Squares of differential operators for a quartic dispersion

(a) On the line, with p = −i d/dx, let H = p⁴ + 6px²p + (1/2)x⁴ + x². Enclose E₀, the infimum of ⟨H⟩.
(b) As in (a), with H = p⁴ + 6px²p + x⁴ + x².
(c) As in (a), with H = p⁴ + 6px²p + 3x⁴ + x².

Bounds are rounded outwards (lower ones down, upper ones up). Gaps and percentages come from the rounded numbers as printed.

(a) H is real, so take ψ real. Products are reduced by parts: ∫fψψ′ = −½∫f′ψ², ∫fψ′ψ″ = −½∫f′ψ′² and ∫fψψ″ = ∫(½f″ψ² − fψ′²).

The squares
  ‖ψ″ − (7/10)x²ψ + (9/10)ψ‖² = ⟨p⁴ + (7/5)px²p − (9/5)p² + (49/100)x⁴ − (63/50)x² − 59/100⟩
  (1/100)‖x²ψ − 2ψ‖² = ⟨(1/100)x⁴ − (1/25)x² + 1/25⟩
  (23/5)‖xψ′‖² = ⟨(23/5)px²p⟩
  (9/5)‖ψ′ + (10/9)xψ‖² = ⟨(9/5)p² + (20/9)x² − 2⟩
  (7/90)‖xψ‖² = ⟨(7/90)x²⟩
add up to ⟨H − 51/20⟩, so E₀ ≥ 51/20 = 2.55.

Mixing xψ′ into the squares does better:
  ‖ψ″ + (2/3)x²ψ + (8/3)xψ′ + (3/2)ψ‖² = ⟨p⁴ + (52/9)px²p − (17/3)p² + (4/9)x⁴ − (10/3)x² − 5/12⟩
  (1/18)‖x²ψ + xψ′‖² = ⟨(1/18)px²p + (1/18)x⁴ − (1/6)x²⟩
  (1/6)‖xψ′‖² = ⟨(1/6)px²p⟩
  (17/3)‖ψ′ + (15/17)xψ‖² = ⟨(17/3)p² + (75/17)x² − 5⟩
  (3/34)‖xψ‖² = ⟨(3/34)x²⟩
These add up to ⟨H − 65/12⟩, so E₀ ≥ 65/12 > 5.41.

The state e^(−x²/2) has ⟨p⁴⟩ = 3/4, ⟨px²p⟩ = 3/4, ⟨x⁴⟩ = 3/4 and ⟨x²⟩ = 1/2, so E₀ ≤ 3/4 + 9/2 + 3/8 + 1/2 = 49/8 < 6.13.

So 5.41 ≤ E₀ ≤ 6.13, a gap of 26% of the height above the least value of H's Weyl symbol (2.81). Numerically (uncertified) E₀ ≈ 5.813. On the same scale the lower bounds 2.55 and 5.41 miss it by 116% and 14%, and the upper by 11%.

(b) The squares
  ‖ψ″ − x²ψ + ψ‖² = ⟨p⁴ + 2px²p − 2p² + x⁴ − 2x² − 1⟩
  4‖xψ′‖² = ⟨4px²p⟩
  2‖ψ′ + (6/5)xψ‖² = ⟨2p² + (72/25)x² − 12/5⟩
  (3/25)‖xψ‖² = ⟨(3/25)x²⟩
add up to ⟨H − 17/5⟩, so E₀ ≥ 17/5 = 3.4.

Mixing xψ′ into the squares does better:
  ‖ψ″ + x²ψ + (113/40)xψ′ + (59/40)ψ‖² = ⟨p⁴ + (9569/1600)px²p − (231/40)p² + x⁴ − (221/40)x² + 7/800⟩
  (31/1600)‖xψ′ + (13/31)ψ‖² = ⟨(31/1600)px²p − 117/24800⟩
  (231/40)‖ψ′ + (35/33)xψ‖² = ⟨(231/40)p² + (1715/264)x² − 49/8⟩
  (19/660)‖xψ‖² = ⟨(19/660)x²⟩
These add up to ⟨H − 759/124⟩, so E₀ ≥ 759/124 > 6.12.

The state e^(−x²/2) has ⟨p⁴⟩ = 3/4, ⟨px²p⟩ = 3/4, ⟨x⁴⟩ = 3/4 and ⟨x²⟩ = 1/2, so E₀ ≤ 3/4 + 9/2 + 3/4 + 1/2 = 13/2 = 6.5.

So 6.12 ≤ E₀ ≤ 6.50, a gap of 12% of the height above the least value of H's Weyl symbol (3.28). Numerically (uncertified) E₀ ≈ 6.284. On the same scale the lower bounds 3.40 and 6.12 miss it by 88% and 5.0%, and the upper by 6.6%.

(c) The squares
  ‖ψ″ − (17/10)x²ψ + (13/10)ψ‖² = ⟨p⁴ + (17/5)px²p − (13/5)p² + (289/100)x⁴ − (221/50)x² − 171/100⟩
  (11/100)‖x²ψ − (9/11)ψ‖² = ⟨(11/100)x⁴ − (9/50)x² + 81/1100⟩
  (13/5)‖xψ′‖² = ⟨(13/5)px²p⟩
  (13/5)‖ψ′ + (19/13)xψ‖² = ⟨(13/5)p² + (361/65)x² − 19/5⟩
  (3/65)‖xψ‖² = ⟨(3/65)x²⟩
add up to ⟨H − 299/55⟩, so E₀ ≥ 299/55 > 5.436.

Mixing xψ′ into the squares does better:
  ‖ψ″ + (173/100)x²ψ + (307/100)xψ′ + (159/100)ψ‖² = ⟨p⁴ + (59649/10000)px²p − (25/4)p² + (29929/10000)x⁴ − (104319/10000)x² + 2767/2500⟩
  (71/10000)‖x²ψ + (89/71)xψ′ − (107/71)ψ‖² = ⟨(7921/710000)px²p + (71/10000)x⁴ − (481/10000)x² + 5243/177500⟩
  (17/710)‖xψ′ + (3/34)ψ‖² = ⟨(17/710)px²p − 93/48280⟩
  (25/4)‖ψ′ + (847/625)xψ‖² = ⟨(25/4)p² + (717409/62500)x² − 847/100⟩
  (91/62500)‖xψ‖² = ⟨(91/62500)x²⟩
These add up to ⟨H − 24941/3400⟩, so E₀ ≥ 24941/3400 > 7.335.

The state e^(−3x²/4) has ⟨p⁴⟩ = 27/16, ⟨px²p⟩ = 3/4, ⟨x⁴⟩ = 1/3 and ⟨x²⟩ = 1/3, so E₀ ≤ 27/16 + 9/2 + 1 + 1/3 = 361/48 < 7.521.

So 7.335 ≤ E₀ ≤ 7.521, a gap of 4.2% of the height above the least value of H's Weyl symbol (4.41). Numerically (uncertified) E₀ ≈ 7.4135. On the same scale the lower bounds 5.436 and 7.335 miss it by 45% and 1.8%, and the upper by 2.4%.